Zero-point energy of ⁹Be¹⁰⁷Ag from local energies

The ²Σ⁺ state of ⁹Be¹⁰⁷Ag, not rotating and with electron spin ignored, is modelled in cm⁻¹ on the whole line by

H = −3.975 d²/dx² + V, V = 10870y² + 400y³ + 200y⁴, y = 1 − e⁻ˣ < 1.

Here x = 1.4(r − 2.216) for a bond length r in Å, and the reduced mass 8.3115 u gives the kinetic coefficient K = 3.975. V was fitted to B3LYP/def2-TZVPP energies from 1.89 to 2.84 Å (rms error 8 cm⁻¹ about its unrounded minimum) and made to keep a single well outside that range; the rounded numbers define H.

Enclose the lowest eigenvalue E₀, and test the spectroscopic formulas for ⁹Be¹⁰⁷Ag against it. All claims are about this model, not about experiment.

Bounds, including any figure marked "at least", are rounded outwards (lower ones down, upper ones up). Slacks and percentages come from the printed numbers.

Expanding, V = 10870(x² − 0.9632x³ + 0.5465x⁴ + …). Perturbation theory then gives levels Y₀₀ + ωₑ(v + ½) − ωₑxₑ(v + ½)², with ωₑ = 2√(3.975·10870) = 415.731885, ωₑxₑ = 3.655976 and Dunham's constant Y₀₀ = 0.007965.

A Morse curve D(y − η)² has levels (2v + 1)√(KD)(1 − η) − K(v + ½)². With D = 10677.5 and η = −0.00036, V minus that curve is about −0.001384 − 7.688y + 192.5y² + 400y³ + 200y⁴, which is at least −0.076 (lowest at y = 0.019). So

E₀ ≥ √(3.975·10677.5)·1.00036 − 3.975/4 − 0.076 ≥ 205.02.

For A = d/dx + W(y), H = K A†A + U with U = V − KW² + K(1 − y)dW/dy, so E₀ ≥ min U. A linear W repeats the Morse comparison. A term wy² in W would cancel the 400y³ at w ≈ 0.962, and keeps U bounded below for |w| < √(200/3.975) = 7.09. Take

W = −0.48161 + 52.293y + 0.961y²,
U ≈ 206.9427 − 0.005313y − 3.828y² + 0.4841y³ + 196.3y⁴.

U has minima 206.9241 at y = −0.099 and 206.9240 at y = 0.098, so E₀ ≥ 206.923. That removes 98% of the Morse bound's slack. It is still 0.037 under the best upper bound below, 206.9596289. In an uncertified grid solution the discarded K⟨A†A⟩ accounts for 1.7×10⁻⁵ cm⁻¹, and the rest is the mean of U above the bound.

From above, take φ = exp(−51.83x − 52.3e⁻ˣ). Integrating by parts, 104.6⟨yⁿ⁺¹⟩ = (0.94 − n)⟨yⁿ⟩ + n⟨yⁿ⁻¹⟩, so ⟨y⟩ = 0.008987, ⟨y²⟩ = 0.00955507460, ⟨y³⟩ = 7.4999×10⁻⁵ and ⟨y⁴⟩ = 0.00027257. The kinetic energy is 3.975·51.83/2, and

E₀ ≤ ⟨H⟩ ≈ 103.012125 + 103.863661 + 0.029999 + 0.054514, at most 206.96030.

The local energy Hφ/φ ≈ 207.014 − 12.47y − 2.778y² + 400y³ + 200y⁴ has variance σ² = 0.79794. Also V ≥ 10690(y + 0.001)² − 1, which puts E₁ above 609. Temple's inequality, E₀ ≥ ⟨H⟩ − σ²/(E₁ − ⟨H⟩), then lowers ⟨H⟩ by 0.79794/(609 − 206.96030) ≈ 0.001985, to E₀ ≥ 206.95831.

Now multiply φ by a polynomial F(y). Any positive ψ gives Barta's bound E₀ ≥ min Hψ/ψ, which is the factorization with W = −ψ′/ψ; a linear program chooses F for it. Temple's bound uses the F of lowest energy (Ritz's). Each slack is the distance below 206.9596289, relative to the anharmonic shift |E₀ − ωₑ/2| = 0.906.

degree ≤ | Barta | slack | Temple | slack | Ritz (upper) | time
0 | −118.03 | 35900% | 206.95831 | 0.15% | 206.96030 | 200 ms
2 | 205.86 | 121% | 206.9583 | 0.15% | 206.96027 | 400 ms
4 | 206.85 | 12% | 206.9596227 | 0.00068% | 206.9596303 | 400 ms
6 | 206.9572 | 0.27% | 206.9596288 | 1.1×10⁻⁵% | 206.9596289 | 700 ms
8 | 206.95948 | 0.016% | 206.9596288 | 1.1×10⁻⁵% | 206.9596289 | 1.0 s

Barta's certificate for degree ≤ 6 is F = 1 + 0.011783y + 0.00754y² − 0.31292y³ − 0.3587y⁴ − 0.271y⁵. Its local energy dips to 206.95724 at y = −0.195, 206.95722 at y = −0.013 and 206.95723 at y = 0.148, while φ has an rms width of 0.097 in y. Sturm's theorem shows that neither F nor (H − 206.9572)(Fφ)/φ has a root with y ≤ 1.

Barta's bound passes Temple's for φ alone at degree 8. For ⁹Be¹⁰⁷Ag the best enclosure is 206.9596288 ≤ E₀ ≤ 206.9596289 cm⁻¹. Hence ωₑ/2 = 207.866 is too high by at least 0.90, ωₑ/2 − ωₑxₑ/4 = 206.95195 is too low by at least 0.0076 and ωₑ/2 − ωₑxₑ/4 + Y₀₀ = 206.959914 is too high by at least 0.00028.

Gaps and ratios use the printed bounds unless stated. Intermediate decimals and uncertified values are each rounded from full precision, but the tested formulas use the printed constants. The final lower bound is the table's at degree 6, and the worked certificates are lower rungs.